Stability against breakup of t d K⁻ μ⁻

Four point charges move in continuous three-dimensional space, with H = Σ pᵢ²/2mᵢ + Σᵢ<ⱼ qᵢqⱼ/rᵢⱼ and ħ = 1. Particles 1 to 4 are t, d, K⁻, μ⁻, with charges +1, +1, −1, −1 and masses 26.58, 17.75, 4.672, 1 in muon masses, so that energies are in muonic hartree. Only Coulomb forces act, and nothing decays. E is the bottom of the spectrum, at zero total momentum. Labels such as 13 name groups of particles. Is there a bound state, and by how much?

All bounds are rounded outwards (lower ones down, upper ones up), with T and the required −V rounded up. Percentages come from the printed numbers and, except the first trial function's, are rounded down.

By the HVZ theorem the continuum starts at the lowest breakup into two fragments. A trial energy proves binding only against lower bounds on those. A fragment with no attraction counts as 0, and a pair with attraction −g/r and ν = 1/mᵢ + 1/mⱼ has −g²/(2ν). Triples are bounded below by a verified local energy (Barta) or by their pairs. Upper bounds come from Gaussians or from their own breakups. Rounded outwards:
13 (t K⁻): g = 1, ν = 1/26.58 + 1/4.672, energy [−1.98679, −1.98678]
14 (t μ⁻): g = 1, ν = 1/26.58 + 1, energy [−0.48188, −0.48187]
23 (d K⁻): g = 1, ν = 1/17.75 + 1/4.672, energy [−1.84926, −1.84925]
24 (d μ⁻): g = 1, ν = 1/17.75 + 1, energy [−0.47334, −0.47333]
123 (t d K⁻): [−2.08680, −2.07829], at least 4.6% below its pair 13
124 (t d μ⁻): [−0.53992, −0.53857], at least 11% below its pair 14
134 (t K⁻ μ⁻): [−1.98998, −1.98678], not shown to be below its pair 13
234 (d K⁻ μ⁻): [−1.85212, −1.84925], not shown to be below its pair 23

The breakups are:
fragments | their charges | energy
13 + 24 | 0, 0 | [−2.46013, −2.46011]
14 + 23 | 0, 0 | [−2.33114, −2.33112]
123 + 4 | +1, −1 | [−2.08680, −2.07829]
134 + 2 | −1, +1 | [−1.98998, −1.98678]
234 + 1 | −1, +1 | [−1.85212, −1.84925]
124 + 3 | +1, −1 | [−0.53992, −0.53857]
12 + 34 | +2, −2 | 0
The lowest is 13 + 24.

A first trial function is exp(−Σ aᵢⱼrᵢⱼ²), with a₁₃ = 4.5, a₁₄ = 0.0031, a₂₃ = 0.026, a₂₄ = 0.25 and the rest zero. Its kinetic energy is (3/2)Σaν ≈ (3/2)(4.5 × 0.2517 + 0.0031 × 1.038 + 0.026 × 0.2704 + 0.25 × 1.056) ≈ 2.110. Each ⟨1/r⟩ is √(8/(πΩ)), where Ω is the pair's resistance in a network of conductances aᵢⱼ: Ω₁₂ = 34.59, Ω₁₃ = 0.2221, Ω₁₄ = 37.70, Ω₂₃ = 34.41, Ω₂₄ = 3.956, Ω₃₄ = 37.53. The potential energy is 0.2713 − 3.386 − 0.2599 − 0.2720 − 0.8023 + 0.2605 ≈ −4.188. The total, about −2.078, is 16% short of −2.46013.

Sums of such Gaussians, with every aᵢⱼ locally optimized as a random search adds terms, under a growing cap on their widths, give in ball arithmetic the upper bounds U. Margins are relative, and rounded down.
Gaussians | U | margin below −2.46013 | seconds
1 | −2.086 | −15.3% | 0.2
3 | −2.383 | −3.14% | 0.8
8 | −2.452 | −0.331% | 1.8
20 | −2.54574 | 3.47% | 3.7
60 | −2.56393 | 4.21% | 7.5
200 | −2.56559 | 4.28% | 23

U first passes −2.46013 with 20 Gaussians. The system is bound, by at least 0.105. A separate splitting of H into triples gives E ≥ −2.9002, so the binding energy is at most 0.441.

In the last trial state (⟨1/r⟩ is rounded so as to raise the energy, and ⟨r⟩ is uncertified):
pairs | qᵢqⱼ | ⟨1/r⟩ | ⟨r⟩ | ⟨r⟩ of the pair alone
12 | +1 | 1.4090 | 0.865 | –
13 | −1 | 3.1721 | 0.514 | 0.377
14 | −1 | 0.86963 | 1.66 | 1.56
23 | −1 | 2.3801 | 0.704 | 0.406
24 | −1 | 0.91463 | 1.60 | 1.58
34 | +1 | 0.79648 | 1.72 | –
Its potential energy is thus V ≤ −5.1309, and its kinetic energy is found to be T ≤ 6.0059/m₁ + 3.7645/m₂ + 7.7333/m₃ + 0.47233/m₄. For other masses the same state, best dilated, gives E ≤ −V²/(4T). That proves binding if it's below each breakup whose fragments don't have opposite charges, since a 1/r tail binds any that do. For example:
change | T | E ≤ | those breakups ≥ | verdict
m₁ × 0.8 | 2.6222 | −2.5099 | −2.3886 (13 + 24) | bound
m₁ × 1.25 | 2.5205 | −2.6112 | −2.5214 (13 + 24) | bound
m₂ × 0.8 | 2.6187 | −2.5132 | −2.4539 (13 + 24) | bound
m₂ × 1.25 | 2.5232 | −2.6084 | −2.4653 (13 + 24) | bound
m₃ × 0.8 | 2.9795 | −2.2089 | −2.1118 (13 + 24) | bound
m₃ × 1.25 | 2.2346 | −2.9452 | −2.8674 (13 + 24) | bound
m₄ × 0.8 | 2.6837 | −2.4524 | −2.3696 (13 + 24) | bound
m₄ × 1.25 | 2.4712 | −2.6632 | −2.5707 (13 + 24) | bound
At the original masses it's enough that −V ≥ 5.0248 > √(4 × 2.5657 × 2.46013). The repulsions add up to at most 2.206 and can only raise thresholds, so they could all be 4.8% stronger.

Suppose that only one level of the trial state's symmetry lay below ρ = −2.46013, which isn't proved. With the state's variance of 0.259 and ρ − U ≥ 0.105, Temple's inequality would give E ≥ −2.565599 − 0.259/0.105 ≥ −5.04, no better than −2.9002. A further calculation, which weights the residual by the inverse kinetic energy (Lehmann and Goerisch), would give −2.57001. Without the hypothesis, this shows only that some level lies between that value and ρ.